Bounds from concavity in the t–J–V model on a chain with hexagons and four sites per cell at n = 5/8

Spin-½ electrons move on an infinite one-dimensional lattice with sites A, B, C and D in each cell, and the operators c are projected so that no site is doubly occupied. Each cell's bonds, with the far end's cell offset in brackets, are of four types:
  α: A–B
  β: B–D, C–A(1)
  γ: C–D
  δ: D–C(1)
Coordination numbers are 2 for A and B, and 3 for C and D.

  H = Σ_bonds [−t T_ij + V n_i n_j + J(S_i·S_j − (1/4) n_i n_j)],

with T_ij = Σ_σ (c†_iσ c_jσ + h.c.), n_i = n_i↑ + n_i↓ and S_i the spin at i. Here t = 1, V = 2 and J = 0.4. There are n = 5/8 electrons per site, or 5/2 per cell, and e is the ground-state energy per site. What do energy bounds at other values of J prove about w = ⟨∂H/∂J⟩ per site, in any ground state at J = 0.4?

Bounds on e and w are rounded outwards (lower ones down, upper ones up). Gaps come from the printed numbers.

Here w = 0.25⟨S_i·S_j on α bonds⟩ − 0.0625⟨n_i n_j on α bonds⟩ + 0.5⟨S_i·S_j on β bonds⟩ − 0.125⟨n_i n_j on β bonds⟩ + 0.25⟨S_i·S_j on γ bonds⟩ − 0.0625⟨n_i n_j on γ bonds⟩ + 0.25⟨S_i·S_j on δ bonds⟩ − 0.0625⟨n_i n_j on δ bonds⟩, averaged over equivalent terms. The ground state at J = 0.4 is a trial state at any other J, so e(J) ≤ e(0.4) + (J − 0.4)w. A lower bound at a larger J therefore limits w from below, and one at a smaller J from above.

Lower bounds come from Anderson's argument. In a symmetry-averaged state equivalent terms have equal means, so one cell of H − μ Σ n_i has the same mean as any cluster operator h with the same total coefficient for each type of term. That mean is at least the lowest level of h over all particle numbers. The equivalent sites are A ~ B and C ~ D. The coefficients are optimized on the sites A0 B0 C0 D0 C1, and then on D0 B1 C1 D1 A2 B2 C2 D2 A3 C3, there with T_ij and S_i·S_j allowed on further pairs, in 7 s a point. Sites are named by position, so B1 is site B of cell 1. Upper bounds are from matrix-product states of bond dimension up to 56. The gap between the two is given relative to the energy that the upper bound gains over uncorrelated sites, filled at random.

At J = 0.4, with sites numbered from 1 as listed, the coefficients on five sites, at μ = 4.03, round to
  h = −T_12 − 2 T_24 − T_34 − T_45 + 0.4 S_1·S_2 + 0.8 S_2·S_4 + 0.4 S_3·S_4 + 0.4 S_4·S_5 + 1.9 n_1 n_2 + 3.8 n_2 n_4 + 1.9 n_3 n_4 + 1.9 n_4 n_5 − 2.1 n_1 − 5.96 n_2 − 1.15 n_3 − 5.76 n_4 − 1.15 n_5.
With 0, 1, 2, … electrons the lowest levels are about 0.00, −8.09, −10.40, −10.563, −10.563, −7.50. The proved minimum gives e ≥ [−10.5634 + 4.03 × 2.5]/4 ≥ −0.123. A separate certificate, not shown, has less rounded coefficients, and its own minimum over all particle numbers gives −0.122.

At J = 0.8, the coefficients on five sites, at μ = 3.54, round to
  h = −T_12 − 2 T_24 − T_34 − T_45 + 0.8 S_1·S_2 + 1.6 S_2·S_4 + 0.8 S_3·S_4 + 0.8 S_4·S_5 + 1.8 n_1 n_2 + 3.6 n_2 n_4 + 1.8 n_3 n_4 + 1.8 n_4 n_5 − 1.79 n_1 − 5.29 n_2 − 1.06 n_3 − 4.96 n_4 − 1.06 n_5.
The levels are about 0.00, −7.38, −9.61, −9.748, −9.752, −6.92. The proved minimum gives e ≥ [−9.7517 + 3.54 × 2.5]/4 ≥ −0.226. A separate certificate with less rounded coefficients gives −0.225.

The table's other lower bounds, including all those on 10 sites, come from separate certificates that are not shown. Unless stated otherwise, what follows uses the better lower bound in each row.
J | lower bound, 5 sites | lower bound, 10 sites | upper bound | uncorrelated sites | gap
0 | −0.027 | 0.046 | – | – | –
0.1 | −0.049 | 0.030 | – | – | –
0.2 | −0.073 | 0.010 | 0.055 | 0.952 | 5.0%
0.3 | −0.098 | −0.012 | – | – | –
0.4 | −0.122 | −0.035 | 0.016 | 0.928 | 5.6%
0.6 | −0.173 | −0.082 | – | – | –
0.8 | −0.225 | −0.131 | −0.076 | 0.879 | 5.8%
1.2 | −0.332 | −0.233 | – | – | –
1.6 | −0.442 | −0.338 | – | – | –

The chords from J = 0.4 are:
  to 0: w ≤ (0.016 − 0.046)/0.4 ≤ −0.075
  to 0.1: w ≤ (0.016 − 0.030)/0.3 ≤ −0.046
  to 0.2: w ≤ (0.016 − 0.010)/0.2 ≤ 0.030
  to 0.3: w ≤ (0.016 + 0.012)/0.1 ≤ 0.280
  to 0.6: w ≥ (−0.082 − 0.016)/0.2 ≥ −0.490
  to 0.8: w ≥ (−0.131 − 0.016)/0.4 ≥ −0.368
  to 1.2: w ≥ (−0.233 − 0.016)/0.8 ≥ −0.312
  to 1.6: w ≥ (−0.338 − 0.016)/1.2 ≥ −0.295
So −0.295 ≤ w ≤ −0.075, from J = 1.6 and 0. The trial state has −0.215 (uncertified). With five sites the range is −0.382 to 0.108. The short chord to 0.6 is not the best, and over so small a step the gap 0.051 amounts to 0.26 in w.

At J = 0.2 the best chords go to 1.6 and 0: w ≥ (−0.338 − 0.055)/1.4 ≥ −0.281 and w ≤ (0.055 − 0.046)/0.2 ≤ 0.045, against −0.172 in the trial state.
At J = 0.8 the best chords go to 1.6 and 0: w ≥ (−0.338 + 0.076)/0.8 ≥ −0.328 and w ≤ (−0.076 − 0.046)/0.8 ≤ −0.152, against −0.242 in the trial state.
These two ranges overlap, so they do not prove that w changes at all. Concavity also fills in the table: e(0.5) is at least the average of −0.035 and −0.082, so at least −0.059, and at most 0.016 + 0.1 × (−0.075) ≤ 0.009.